Traces of powers of H for six Pauli strings on two qubits

Each site has a spin ½ with Pauli matrices X, Y, Z, and a string is a product of these. From symmetries and four moments of the spectrum, bound the lowest eigenvalue E₀ of
  (a) H = 2X₂ + X₁X₂ − 3Z₁X₂ + 4X₁Z₂ + 2Z₁Z₂ − 2Y₁Y₂
  (b) H = −2X₂ + 3X₁X₂ − 3Z₁X₂ − X₁Z₂ + 3Z₁Z₂ + 3Y₁Y₂
  (c) H = 4X₂ + 3X₁X₂ − 4Z₁X₂ − 2X₁Z₂ + Z₁Z₂ − 3Y₁Y₂

Bounds are rounded outwards (lower ones down, upper ones up). Percentages come from the rounded numbers as printed.

(a) Let τ be the trace divided by 4, which picks out the constant term. Then τ(H) = 0 and τ(H²) = 4 + 1 + 9 + 16 + 4 + 4 = 38. The commuting pairs give
  2(2X₂)(X₁X₂) = 4X₁
  2(2X₂)(−3Z₁X₂) = −12Z₁
  2(X₁X₂)(2Z₁Z₂) = −4Y₁Y₂
  2(X₁X₂)(−2Y₁Y₂) = 4Z₁Z₂
  2(−3Z₁X₂)(4X₁Z₂) = −24Y₁Y₂
  2(−3Z₁X₂)(−2Y₁Y₂) = 12X₁Z₂
  2(4X₁Z₂)(−2Y₁Y₂) = −16Z₁X₂
  2(2Z₁Z₂)(−2Y₁Y₂) = 8X₁X₂
so H² = 38 + 4X₁ − 12Z₁ − 28Y₁Y₂ + 4Z₁Z₂ + 12X₁Z₂ − 16Z₁X₂ + 8X₁X₂. Pairing equal strings, τ(H³) = 8 − 3·(−16) + 4·12 + 2·4 − 2·(−28) = 168 and τ(H⁴) = 38² + 4² + 12² + 28² + 4² + 12² + 16² + 8² = 2868.

By Samuelson's inequality, a value taken by a fraction w of a list is within √(variance·(1/w − 1)) of its mean. With w = 1/4, E₀ ≥ −√(38·3) = −√114 ≥ −10.6771.

The same inequality holds for the spectrum of (H − 4)². For (H − a)², the mean is τ(H²) + a² and the variance is τ(H⁴) − τ(H²)² − 4aτ(H³) + 4a²τ(H²). Here the mean is 38 + 16 = 54 and the variance is 2868 − 1444 − 2688 + 2432 = 1168. So (E₀ − 4)² ≤ 54 + √(1168·3) = 54 + 4√219, and E₀ ≥ −6.6393.

The best mixed state proportional to (H − b)² has as its energy the lower root of τ(H²)x² − τ(H³)x − τ(H²)². From 38x² − 168x − 1444 = 0, E₀ ≤ −4.3382. To do better, take the state (unnormalized, with Z = 1 on ↑):
  |↑↑⟩ + 2|↑↓⟩ − 4|↓↑⟩ + 3|↓↓⟩ on sites 1 and 2, with ⟨X₂⟩ = ⟨X₁Z₂⟩ = −2/3, ⟨X₁X₂⟩ = ⟨Z₁Z₂⟩ = −1/3, ⟨Y₁Y₂⟩ = −11/15, ⟨Z₁X₂⟩ = 14/15
This gives ⟨H⟩ = 2·(−2/3) − 1/3 − 3·(14/15) + 4·(−2/3) + 2·(−1/3) − 2·(−11/15) = −19/3 ≤ −6.3333.

Hence −6.6393 ≤ E₀ ≤ −6.3333, a gap of 4.8% of the trial energy's depth below the spectrum's mean (at 0). Numerically (uncertified) E₀ ≈ −6.3365, so the lower bound has 99% of the slack.

(b) Here τ(H²) = 4 + 9 + 9 + 1 + 9 + 9 = 41. The commuting pairs give
  2(−2X₂)(3X₁X₂) = −12X₁
  2(−2X₂)(−3Z₁X₂) = 12Z₁
  2(3X₁X₂)(3Z₁Z₂) = −18Y₁Y₂
  2(3X₁X₂)(3Y₁Y₂) = −18Z₁Z₂
  2(−3Z₁X₂)(−X₁Z₂) = 6Y₁Y₂
  2(−3Z₁X₂)(3Y₁Y₂) = −18X₁Z₂
  2(−X₁Z₂)(3Y₁Y₂) = −6Z₁X₂
  2(3Z₁Z₂)(3Y₁Y₂) = −18X₁X₂
so H² = 41 − 12X₁ + 12Z₁ − 12Y₁Y₂ − 18Z₁Z₂ − 18X₁Z₂ − 6Z₁X₂ − 18X₁X₂. Pairing equal strings, τ(H³) = 3·(−18) − 3·(−6) + 18 + 3·(−18) + 3·(−12) = −108 and τ(H⁴) = 41² + 12² + 12² + 12² + 18² + 18² + 6² + 18² = 3121.

With w = 1/4, E₀ ≥ −√(41·3) = −√123 ≥ −11.0906.

The same inequality holds for the spectrum of (H − 7/2)². Here the mean is 41 + 49/4 = 213/4 and the variance is 3121 − 1681 + 1512 + 2009 = 4961. So (E₀ − 7/2)² ≤ 213/4 + √(4961·3) = 213/4 + 11√123, and E₀ ≥ −9.7381.

From 41x² + 108x − 1681 = 0, E₀ ≤ −7.8542. To do better, take the state:
  2|↑↑⟩ + 6|↑↓⟩ − 5|↓↑⟩ on sites 1 and 2, with ⟨X₂⟩ = ⟨Z₁X₂⟩ = 24/65, ⟨X₁X₂⟩ = ⟨Y₁Y₂⟩ = −12/13, ⟨X₁Z₂⟩ = −4/13, ⟨Z₁Z₂⟩ = −57/65
This gives ⟨H⟩ = −2·(24/65) + 3·(−12/13) − 3·(24/65) + 4/13 + 3·(−57/65) + 3·(−12/13) = −631/65 ≤ −9.7076.

Hence −9.7381 ≤ E₀ ≤ −9.7076, a gap of 0.31% of the trial energy's depth below the spectrum's mean (at 0). Numerically E₀ ≈ −9.7095, so the lower bound has 94% of the slack.

(c) Here τ(H²) = 16 + 9 + 16 + 4 + 1 + 9 = 55. The commuting pairs give
  2(4X₂)(3X₁X₂) = 24X₁
  2(4X₂)(−4Z₁X₂) = −32Z₁
  2(3X₁X₂)(Z₁Z₂) = −6Y₁Y₂
  2(3X₁X₂)(−3Y₁Y₂) = 18Z₁Z₂
  2(−4Z₁X₂)(−2X₁Z₂) = 16Y₁Y₂
  2(−4Z₁X₂)(−3Y₁Y₂) = 24X₁Z₂
  2(−2X₁Z₂)(−3Y₁Y₂) = 12Z₁X₂
  2(Z₁Z₂)(−3Y₁Y₂) = 6X₁X₂
so H² = 55 + 24X₁ − 32Z₁ + 10Y₁Y₂ + 18Z₁Z₂ + 24X₁Z₂ + 12Z₁X₂ + 6X₁X₂. Pairing equal strings, τ(H³) = 3·6 − 4·12 − 2·24 + 18 − 3·10 = −90 and τ(H⁴) = 55² + 24² + 32² + 10² + 18² + 24² + 12² + 6² = 5805.

With w = 1/4, E₀ ≥ −√(55·3) = −√165 ≥ −12.8453.

The same inequality holds for the spectrum of (H − 5)². Here the mean is 55 + 25 = 80 and the variance is 5805 − 3025 + 1800 + 5500 = 10080. So (E₀ − 5)² ≤ 80 + √(10080·3) = 80 + 12√210, and E₀ ≥ −10.9342.

From 55x² + 90x − 3025 = 0, E₀ ≤ −8.2793. To do better, take the state:
  4|↑↑⟩ + |↑↓⟩ + 6|↓↑⟩ − 6|↓↓⟩ on sites 1 and 2, with ⟨X₂⟩ = −64/89, ⟨X₁X₂⟩ = −36/89, ⟨X₁Z₂⟩ = ⟨Y₁Y₂⟩ = 60/89, ⟨Z₁X₂⟩ = 80/89, ⟨Z₁Z₂⟩ = 15/89
This gives ⟨H⟩ = 4·(−64/89) + 3·(−36/89) − 4·(80/89) − 2·(60/89) + 15/89 − 3·(60/89) = −969/89 ≤ −10.8876.

Hence −10.9342 ≤ E₀ ≤ −10.8876, a gap of 0.43% of the trial energy's depth below the spectrum's mean (at 0). Numerically E₀ ≈ −10.9061, so the lower bound has 60% of the slack.